Lower bounds from spin-reflection positivity for a C₁₂H₁₀ hydrocarbon with two squares in the Pariser–Parr–Pople model

The molecule is C₁₂H₁₀, with the SMILES C=CC=C1C2=CC(C=C)=C2C1=C. Its 12 carbons, numbered in that order, have one π orbital each, and the 13 bonds are 1–2–…–9, 10–11–12, 4–11, 5–10 and 7–10. The Hamiltonian is H = −t Σ hᵢⱼ + U Σ nᵢ↑nᵢ↓ + Σ Vᵢⱼ(nᵢ − 1)(nⱼ − 1), where hᵢⱼ = Σσ (c†ᵢσ cⱼσ + h.c.) hops along a bond. Here t = 2.4 eV and U = 11.26 eV. The geometry is idealized as flat, with bonds of 1.4 Å, regular rings, radial bonds from the rings and 120° angles in the chains; 1–2–3–4, 2–3–4–11 and 10–7–8–9 are trans. The last sum has each pair of atoms once. At r Å apart, Vᵢⱼ is Ohno's form U/√(1 + (Ur/14.4)²) rounded to 0.01 eV, which at the shortest distances gives 7.59 eV at 1.40 Å, 6.11 eV at 1.98 Å and 5.25 eV at 2.425 Å.

E(M) is the lowest energy of this finite lattice model with 12 π electrons and Sᶻ = M, that is, with total spin at least M. We certify these energies and the spin gap.

Bounds are rounded outwards (lower ones down, upper ones up), unless marked ≈. Differences and percentages come from the printed numbers.

Atoms 1, 3, 5, 7, 9 and 11 form one sublattice, against six in the other, and we start from half the difference, M = 0. Exchange particles and holes for the down spins, with a sign on one sublattice. A state becomes a 924×924 matrix W, indexed by the occupations a of six up electrons and b of six down holes. H acts as L(W) = TW + WT + D∘W, where T is the spinless hopping, ∘ multiplies entries, and D(a, b) = ½Σᵢⱼ Vᵢⱼ(aᵢ − bᵢ)(aⱼ − bⱼ) with Vᵢᵢ = 11.26 eV. Moving one electron from atom 1 to 2 costs D = 11.26 − 7.59 = 3.67 eV. The matrix V has no eigenvalue below 1.56 eV, so the cross term −a·Vb is minus a Gram matrix.

Replacing a Hermitian W by |W| can't raise that term and changes no other, so some lowest state has W₀ ⪰ 0 (Lieb). If W ≻ 0 and L(W) ⪰ eW, then E(0) tr(W₀W) = tr(W₀L(W)) ≥ e tr(W₀W). This matrix form of Barta's bound needs only 924×924 factorizations for 853,776 amplitudes. The Hückel levels are ±6.228, ±4.157, ±3.280, ±2.400, ±1.513 and 0 (twice) eV. W = 1 has L(W) = 2T, so the lowest six give e ≈ 2×(−17.578) = −35.156 eV. The best determinant found gives −23.65194 eV and a converged Lanczos vector −25.15689 eV. Errors below are measured from the latter, as shares of the correlation energy between the two, 1.50495 eV.

The matrix exp(−βT) is a projected spin-density-wave state, and multiplying its entries by exp(−gD), a Jastrow factor, keeps it positive (β and g are in 1/eV). With tr W² = 1 and δ = 10⁻⁷ added to the diagonal, the largest e and the Rayleigh quotient bracket E(0) (a dash is below −100):

β | g = 0 | g = 0.02 | g = 0.05 | g = 0.07 | g = 0.1
0.3 | [−40, −23.0] | [−28.2, −22.8] | [−27.1, −22.2] | [−27.5, −21.6] | [−28.1, −20.7]
0.5 | [–, −24.0] | [−73, −24.32] | [−28.7, −24.44] | [−26.3, −24.32] | [−27.0, −23.8]
0.7 | [–, −23.6] | [–, −24.27] | [−43, −24.76] | [−29.3, −24.86] | [−27.2, −24.70]
1.5 | [–, −22.6] | [–, −23.5] | [−72, −24.43] | [−53, −24.76] | [−40, −24.92]
3 | [–, −22.3] | [–, −23.2] | [–, −24.24] | [–, −24.62] | [–, −24.84]
10 | [–, −22.3] | [–, −23.2] | [–, −24.22] | [–, −24.60] | [–, −24.83]

The best lower bound here, at β = 0.5 and g = 0.07, errs by 76%, and the best upper bound, at β = 1.5 and g = 0.1, by 16%. The latter state's own lower bound is worse than that of W = 1. Lanczos vectors grown from W = 1 needn't be positive, so δ is tuned for their lower bounds.

steps | least eigenvalue of W | δ | E(0) ≥ | error | E(0) ≤ | error
4 | −0.03 | 0.1 | −30.27 | 340% | −20.431 | 314%
8 | −0.009 | 0.03 | −26.86 | 113% | −24.663 | 33%
12 | −0.005 | 0.1 | −28.28 | 208% | −25.100 | 3.8%
16 | −8×10⁻⁴ | 0.01 | −26.69 | 102% | −25.1520 | 0.32%
24 | −9×10⁻⁵ | 0.001 | −25.42 | 17% | −25.15678 | 0.0073%
32 | −2×10⁻⁵ | 3×10⁻⁴ | −25.225 | 4.5% | −25.15688 | 0.00066%

After 111 Lanczos steps, W's eigenvalues begin 0.664, 0.604, 0.168, 0.163 and 0.144, and four of the 924 are below 10⁻⁷. With δ = 10⁻⁹ it proves −25.15690 ≤ E(0) ≤ −25.15689 eV, in 8.0 s. Other sectors go the same way.

M | size of W | free electrons | E(M) ≥ | E(M) ≤ | E(M) − E(M − 1)
0 | 924 | −35.156 | −25.1569 | −25.1568 | –
1 | 792 | −35.156 | −24.9007 | −24.9006 | [0.2561, 0.2563]
2 | 495 | −32.130 | −22.7254 | −22.7253 | [2.1752, 2.1754]
3 | 220 | −27.330 | −19.2884 | −19.2883 | [3.4369, 3.4371]
4 | 66 | −20.770 | −14.5809 | −14.5808 | [4.7074, 4.7076]
5 | 12 | −12.456 | −8.8760 | −8.8759 | [5.7048, 5.7050]
6 | 1 | 0.000 | 0.0000 | 0.0000 | [8.8759, 8.8760]

So the ground state is a singlet, and the lowest state of higher spin is 0.2561 to 0.2563 eV above it, against 0.000 eV for free electrons.